The saturation field of a Heisenberg magnet on a graph of seven sites and eleven bonds

Site i has spin sᵢ and spin vector Sᵢ (ħ = 1). When −BΣᵢ Sᵢᶻ is added, the fully polarized state is a ground state exactly when B ≥ B*. Enclose B* for
  (a) H = S₁·S₂ + S₁·S₃ + S₁·S₄ + S₁·S₅ + S₂·S₄ + S₂·S₆ + S₃·S₅ + S₃·S₆ + S₄·S₆ + S₅·S₆ + S₆·S₇, with all spins 1/2
  (b) H = 3S₁·S₂ + 3S₁·S₃ + 3S₁·S₄ + 3S₁·S₅ + 2S₂·S₄ + 2S₂·S₆ + 2S₃·S₅ + 2S₃·S₆ + 2S₄·S₆ + 2S₅·S₆ + 2S₆·S₇, with all spins 1/2
  (c) H = S₁·S₂ + S₁·S₃ + S₁·S₄ + S₁·S₅ + 2S₂·S₄ + S₂·S₆ + 2S₃·S₅ + S₃·S₆ + S₄·S₆ + S₅·S₆ + S₆·S₇, with all spins 3/2
  (d) H = 3S₁·S₂ + 3S₁·S₃ + 3S₁·S₄ + 3S₁·S₅ + S₂·S₄ + 3S₂·S₆ + S₃·S₅ + 3S₃·S₆ + 3S₄·S₆ + 3S₅·S₆ + S₆·S₇, with spin 1/2 on sites 1, 2, 3, 4 and 5; 3/2 on sites 6 and 7

Bounds are rounded outwards (lower ones down, upper ones up). Percentages come from the rounded numbers as printed.

(a) Put nᵢ = sᵢ − Sᵢᶻ ≥ 0 and let J be the couplings. Counted from the polarized state, the energy is Σ Jnᵢnⱼ + Σ (B − Σⱼ Jsⱼ)nᵢ plus the transverse exchange. With |A|² = A†A, that exchange is the cross part of W/2, where
  W = (1/6)|S₆⁺ + 6S₇⁺|² + (1/4)|S₁⁺ + 4S₂⁺ + S₄⁺ + S₆⁺|² + (3/20)|S₁⁺ + 5S₄⁺ + S₆⁺|² + (1/4)|S₁⁺ + 4S₃⁺ + S₅⁺ + S₆⁺|² + (3/20)|S₁⁺ + 5S₅⁺ + S₆⁺|² + (1/55)|11S₁⁺ − 4S₆⁺|² + (49/66)|S₆⁺|².
The rest of W is Σ κᵢSᵢ⁻Sᵢ⁺, and Sᵢ⁻Sᵢ⁺ = nᵢ(2sᵢ + 1 − nᵢ) ≤ 2sᵢnᵢ. Both W and Σ Jnᵢnⱼ are nonnegative and can be dropped. So no number of flips lowers the energy once B ≥ Σⱼ Jsⱼ + κᵢsᵢ at every site:
site | Σⱼ Jsⱼ | κᵢ | field
1 | 2 | 1/4 + 3/20 + 1/4 + 3/20 + 11/5 = 3 | 7/2
2 | 3/2 | 4 | 7/2
3 | 3/2 | 4 | 7/2
4 | 3/2 | 1/4 + 15/4 = 4 | 7/2
5 | 3/2 | 1/4 + 15/4 = 4 | 7/2
6 | 5/2 | 1/6 + 1/4 + 3/20 + 1/4 + 3/20 + 16/55 + 49/66 = 2 | 7/2
7 | 1/2 | 6 | 7/2
So B* ≤ 7/2.

One magnon, made by Σ uᵢSᵢ⁻, lowers the energy if B < Σ Jsᵢsⱼ(uᵢ − uⱼ)²/Σ sᵢuᵢ². With u = (3, −2, −2, −2, −2, 6, −1),
  B* ≥ [5² + 8² + (1/4)·7²]/[(1/2)·3² + 2·2² + (1/2)·6² + (1/2)·1²] = 405/124 ≥ 3.2661.

Hence 3.2661 ≤ B* ≤ 3.5, a gap of 7.2% of the lower bound. Numerically (uncertified) B* ≈ 3.2670, so the upper bound has over 99% of the slack.

(b) Now
  W = (1/58)|4S₆⁺ + 29S₇⁺|² + (1/38)|6S₁⁺ + 19S₂⁺ + 4S₄⁺ + 4S₆⁺|² + (15/874)|6S₁⁺ + 23S₄⁺ + 4S₆⁺|² + (1/38)|6S₁⁺ + 19S₃⁺ + 4S₅⁺ + 4S₆⁺|² + (15/874)|6S₁⁺ + 23S₅⁺ + 4S₆⁺|² + (1/322)|21S₁⁺ − 32S₆⁺|² + (671/406)|S₆⁺|².
It is enough that B reach these fields:
site | Σⱼ Jsⱼ | κᵢ | field
1 | 6 | 18/19 + 270/437 + 18/19 + 270/437 + 63/46 = 9/2 | 33/4
2 | 7/2 | 19/2 | 33/4
3 | 7/2 | 19/2 | 33/4
4 | 7/2 | 8/19 + 345/38 = 19/2 | 33/4
5 | 7/2 | 8/19 + 345/38 = 19/2 | 33/4
6 | 5 | 8/29 + 8/19 + 120/437 + 8/19 + 120/437 + 512/161 + 671/406 = 13/2 | 33/4
7 | 1 | 29/2 | 33/4
So B* ≤ 33/4.

With u = (8, −3, −3, −3, −3, 4, 0),
  B* ≥ [3·11² + 2·7² + (1/2)·4²]/[(1/2)·8² + 2·3² + (1/2)·4²] = 469/58 ≥ 8.0862.

Hence 8.0862 ≤ B* ≤ 8.25, a gap of 2.0% of the lower bound. Numerically B* ≈ 8.1107, so the upper bound has 85% of the slack.

(c) Now
  W = (1/51)|3S₆⁺ + 17S₇⁺|² + (1/24)|3S₁⁺ + 8S₂⁺ + 6S₄⁺ + 3S₆⁺|² + (1/168)|3S₁⁺ + 14S₄⁺ + 3S₆⁺|² + (1/24)|3S₁⁺ + 8S₃⁺ + 6S₅⁺ + 3S₆⁺|² + (1/168)|3S₁⁺ + 14S₅⁺ + 3S₆⁺|² + (2/399)|19S₁⁺ − 9S₆⁺|² + (220/969)|S₆⁺|².
It is enough that B reach these fields:
site | Σⱼ Jsⱼ | κᵢ | field
1 | 6 | 3/8 + 3/56 + 3/8 + 3/56 + 38/21 = 8/3 | 10
2 | 6 | 8/3 | 10
3 | 6 | 8/3 | 10
4 | 6 | 3/2 + 7/6 = 8/3 | 10
5 | 6 | 3/2 + 7/6 = 8/3 | 10
6 | 15/2 | 3/17 + 3/8 + 3/56 + 3/8 + 3/56 + 54/133 + 220/969 = 5/3 | 10
7 | 3/2 | 17/3 | 10
So B* ≤ 10.

With u = (3, −2, −2, −2, −2, 6, −1),
  B* ≥ [9·5² + 9·8² + (9/4)·7²]/[(3/2)·3² + 6·2² + (3/2)·6² + (3/2)·1²] = 1215/124 ≥ 9.7983.

Hence 9.7983 ≤ B* ≤ 10, a gap of 2.1% of the lower bound. Numerically B* ≈ 9.8011, so the upper bound has 99% of the slack.

(d) Now
  W = (1/30)|2S₆⁺ + 15S₇⁺|² + (1/50)|6S₁⁺ + 25S₂⁺ + 2S₄⁺ + 6S₆⁺|² + (23/150)|2S₁⁺ + 9S₄⁺ + 2S₆⁺|² + (1/50)|6S₁⁺ + 25S₃⁺ + 2S₅⁺ + 6S₆⁺|² + (23/150)|2S₁⁺ + 9S₅⁺ + 2S₆⁺|² + (1/630)|−80S₁⁺ + 21S₆⁺|² + (85/126)|S₁⁺|².
It is enough that B reach these fields:
site | Σⱼ Jsⱼ | κᵢ | field
1 | 6 | 18/25 + 46/75 + 18/25 + 46/75 + 640/63 + 85/126 = 27/2 | 51/4
2 | 13/2 | 25/2 | 51/4
3 | 13/2 | 25/2 | 51/4
4 | 13/2 | 2/25 + 621/50 = 25/2 | 51/4
5 | 13/2 | 2/25 + 621/50 = 25/2 | 51/4
6 | 15/2 | 2/15 + 18/25 + 46/75 + 18/25 + 46/75 + 7/10 = 7/2 | 51/4
7 | 3/2 | 15/2 | 51/4
So B* ≤ 51/4.

With u = (4, −5, −5, −5, −5, 6, −1),
  B* ≥ [3·9² + 9·11² + (9/4)·7²]/[(1/2)·4² + 2·5² + (3/2)·6² + (3/2)·1²] = 5769/454 ≥ 12.7070.

Hence 12.7070 ≤ B* ≤ 12.75, a gap of 0.34% of the lower bound. Numerically B* ≈ 12.7193, so the upper bound has 71% of the slack.